Temple–Kato bounds from the top down for a well between two plateaus

(a) A particle on the line has H = −d²/dx² + V with V = 20 tanh⁴x − 4 tanh²x + 4 tanh x (ħ²/2m = 1). E₀ < E₁ < … are its levels. Starting from a crude lower bound on E₂, enclose E₁ and then E₀.
(b) As in (a), with V = 60 tanh⁴x − 4 tanh²x + 4 tanh x.

Bounds are rounded outwards (lower ones down, upper ones up), and energy variances are rounded up. Gaps and percentages come from the rounded numbers as printed.

(a) Put t = tanh x ∈ (−1, 1), so that t′ = 1 − t² and V = 20t⁴ − 4t² + 4t, which tends to 12 on the left and 20 on the right.

Let E₂ mean the edge of the continuum if there is no third level. The Rosen–Morse potential V₀ = 20t² + 4t has levels eₙ = 20 − (4 − n)² − 4/(4 − n)² while 4 − n > √2, and a continuum from 16. Since
  V − V₀ + 36/5 = 20t⁴ − 24t² + 36/5 = 20(t² − 3/5)² ≥ 0
min–max gives E₂ ≥ 15 − 36/5 = 39/5.

Write η for a state's mean energy and σ² for its variance. For χ = (1/4 + t)φ with φ = e^(−x/2) sech²x, (H − 6)χ = (20t⁵ + 5t⁴ − 16t³ − 3t²/2 + 9t/4 − 1/16)φ. Averaging over the normalized φ², (n + 4)⟨tⁿ⁺¹⟩ = n⟨tⁿ⁻¹⟩ − ⟨tⁿ⟩, so ⟨t⟩ = −1/4, ⟨t²⟩ = 1/4, ⟨t³⟩ = −1/8, ⟨t⁴⟩ = 1/8, ⟨t⁵⟩ = −5/64, ⟨t⁶⟩ = 5/64, ⟨t⁷⟩ = −7/128, ⟨t⁸⟩ = 7/128, ⟨t⁹⟩ = −21/512 and ⟨t¹⁰⟩ = 21/512. Then
  ‖χ‖² = ⟨t² + t/2 + 1/16⟩ = 1/4 − 1/8 + 1/16 = 3/16
  (χ, (H − 6)χ) = ⟨20t⁶ + 10t⁵ − 59t⁴/4 − 11t³/2 + 15t²/8 + t/2 − 1/64⟩ = 25/16 − 25/32 − 59/32 + 11/16 + 15/32 − 1/8 − 1/64 = −3/64
  ‖(H − 6)χ‖² = ⟨400t¹⁰ + 200t⁹ − 615t⁸ − 220t⁷ + 331t⁶ + 68t⁵ − 563t⁴/8 − 19t³/4 + 21t²/4 − 9t/32 + 1/256⟩ = 525/32 − 525/64 − 4305/128 + 385/32 + 1655/64 − 85/16 − 563/64 + 19/32 + 21/16 + 9/128 + 1/256 = 85/256
so η₁ = 6 + (−3/64)/(3/16) = 23/4 and σ₁² = (85/256)/(3/16) − (1/4)² = 41/24. As (H − E₁)(H − 39/5) ≥ 0, E₁ ≥ 23/4 − (41/24)/(39/5 − 23/4) = 59/12 > 4.91.

Now E₁ ≥ 24/5 serves in Temple's inequality for the lowest level. For ψ = φ = e^(−x) sech³x, (H − 2)ψ = (20t⁴ − 16t² − 2t)φ. Averaging over the normalized φ², (n + 6)⟨tⁿ⁺¹⟩ = n⟨tⁿ⁻¹⟩ − 2⟨tⁿ⟩, so ⟨t⟩ = −1/3, ⟨t²⟩ = 5/21, ⟨t³⟩ = −1/7, ⟨t⁴⟩ = 1/9, ⟨t⁵⟩ = −5/63, ⟨t⁶⟩ = 5/77 and ⟨t⁸⟩ = 5/117. Then
  (ψ, (H − 2)ψ) = ⟨20t⁴ − 16t² − 2t⟩ = 20/9 − 80/21 + 2/3 = −58/63
  ‖(H − 2)ψ‖² = ⟨400t⁸ − 640t⁶ − 80t⁵ + 256t⁴ + 64t³ + 4t²⟩ = 2000/117 − 3200/77 + 400/63 + 256/9 − 64/7 + 20/21 = 19268/9009
so η = 2 − 58/63 = 68/63 and σ² = 19268/9009 − (58/63)² < 1.3. Thus E₀ ≥ 68/63 − 1.3/(24/5 − 68/63) > 0.72.

Since E₀ ≤ 68/63, also (H − 68/63)(H − E₁) ≥ 0, and χ gives Kato's E₁ ≤ 23/4 + (41/24)/(23/4 − 68/63) = 28793/4708 < 6.12.

So 0.72 ≤ E₀ ≤ 1.08, a gap of 13% of the zero-point energy (2.77). Numerically (uncertified) E₀ ≈ 0.977. On the same scale the lower bound misses it by 9.3%, and the upper by 3.7%. The interval 4.91 ≤ E₁ ≤ 6.12, around the numerical 5.582, is 26% of the numerical spacing.

(b) Put t = tanh x ∈ (−1, 1), so that t′ = 1 − t² and V = 60t⁴ − 4t² + 4t, which tends to 52 on the left and 60 on the right.

The Rosen–Morse potential V₀ = 42t² + 4t has levels eₙ = 42 − (6 − n)² − 4/(6 − n)² while 6 − n > √2, and a continuum from 38. Since
  V − V₀ + 53/6 = 60t⁴ − 46t² + 53/6 = 60(t² − 23/60)² + 1/60 ≥ 0
min–max gives E₂ ≥ 103/4 − 53/6 = 203/12 > 50/3.

For χ = (1/8 + t)φ with φ = e^(−x/2) sech⁵x, (H − 11)χ = (60t⁵ + 15t⁴/2 − 46t³ − 25t²/4 + 45t/8 + 7/32)φ. Averaging over the normalized φ², (n + 10)⟨tⁿ⁺¹⟩ = n⟨tⁿ⁻¹⟩ − ⟨tⁿ⟩, so ⟨t⟩ = −1/10, ⟨t²⟩ = 1/10, ⟨t³⟩ = −1/40, ⟨t⁴⟩ = 1/40, ⟨t⁵⟩ = −1/112, ⟨t⁶⟩ = 1/112, ⟨t⁷⟩ = −1/256, ⟨t⁸⟩ = 1/256, ⟨t⁹⟩ = −1/512 and ⟨t¹⁰⟩ = 1/512. Then
  ‖χ‖² = ⟨t² + t/4 + 1/64⟩ = 1/10 − 1/40 + 1/64 = 29/320
  (χ, (H − 11)χ) = ⟨60t⁶ + 15t⁵ − 721t⁴/16 − 12t³ + 155t²/32 + 59t/64 + 7/256⟩ = 15/28 − 15/112 − 721/640 + 3/10 + 31/64 − 59/640 + 7/256 = −47/8960
  ‖(H − 11)χ‖² = ⟨3600t¹⁰ + 900t⁹ − 21855t⁸/4 − 1440t⁷ + 10789t⁶/4 + 5485t⁵/8 − 15205t⁴/32 − 1447t³/16 + 925t²/32 + 315t/128 + 49/1024⟩ = 225/32 − 225/128 − 21855/1024 + 45/8 + 10789/448 − 5485/896 − 3041/256 + 1447/640 + 185/64 − 63/256 + 49/1024 = 1513/2560
so η₁ = 11 + (−47/8960)/(29/320) = 8885/812 and σ₁² = (1513/2560)/(29/320) − (47/812)² < 6.52. As (H − E₁)(H − 50/3) ≥ 0, E₁ ≥ 8885/812 − 6.52/(50/3 − 8885/812) > 9.80.

Now E₁ ≥ 29/3 serves in Temple's inequality for the lowest level. For ψ = φ = e^(−x/2) sech⁵x, (H − 19/4)ψ = (60t⁴ − 34t² − t)φ. With the same moments,
  (ψ, (H − 19/4)ψ) = ⟨60t⁴ − 34t² − t⟩ = 3/2 − 17/5 + 1/10 = −9/5
  ‖(H − 19/4)ψ‖² = ⟨3600t⁸ − 4080t⁶ − 120t⁵ + 1156t⁴ + 68t³ + t²⟩ = 225/16 − 255/7 + 15/14 + 289/10 − 17/10 + 1/10 = 3363/560
so η = 19/4 − 9/5 = 59/20 and σ² = 3363/560 − (9/5)² = 7743/2800. Thus E₀ ≥ 59/20 − (7743/2800)/(29/3 − 59/20) = 14321/5642 > 2.53.

Since E₀ ≤ 59/20, also (H − 59/20)(H − E₁) ≥ 0, and χ gives Kato's E₁ ≤ 8885/812 + 6.52/(8885/812 − 59/20) < 11.76.

So 2.53 ≤ E₀ ≤ 2.95, a gap of 11% of the zero-point energy (3.93). Numerically (uncertified) E₀ ≈ 2.851. On the same scale the lower bound misses it by 8.2%, and the upper by 2.5%. The interval 9.80 ≤ E₁ ≤ 11.76, around the numerical 10.765, is 25% of the numerical spacing.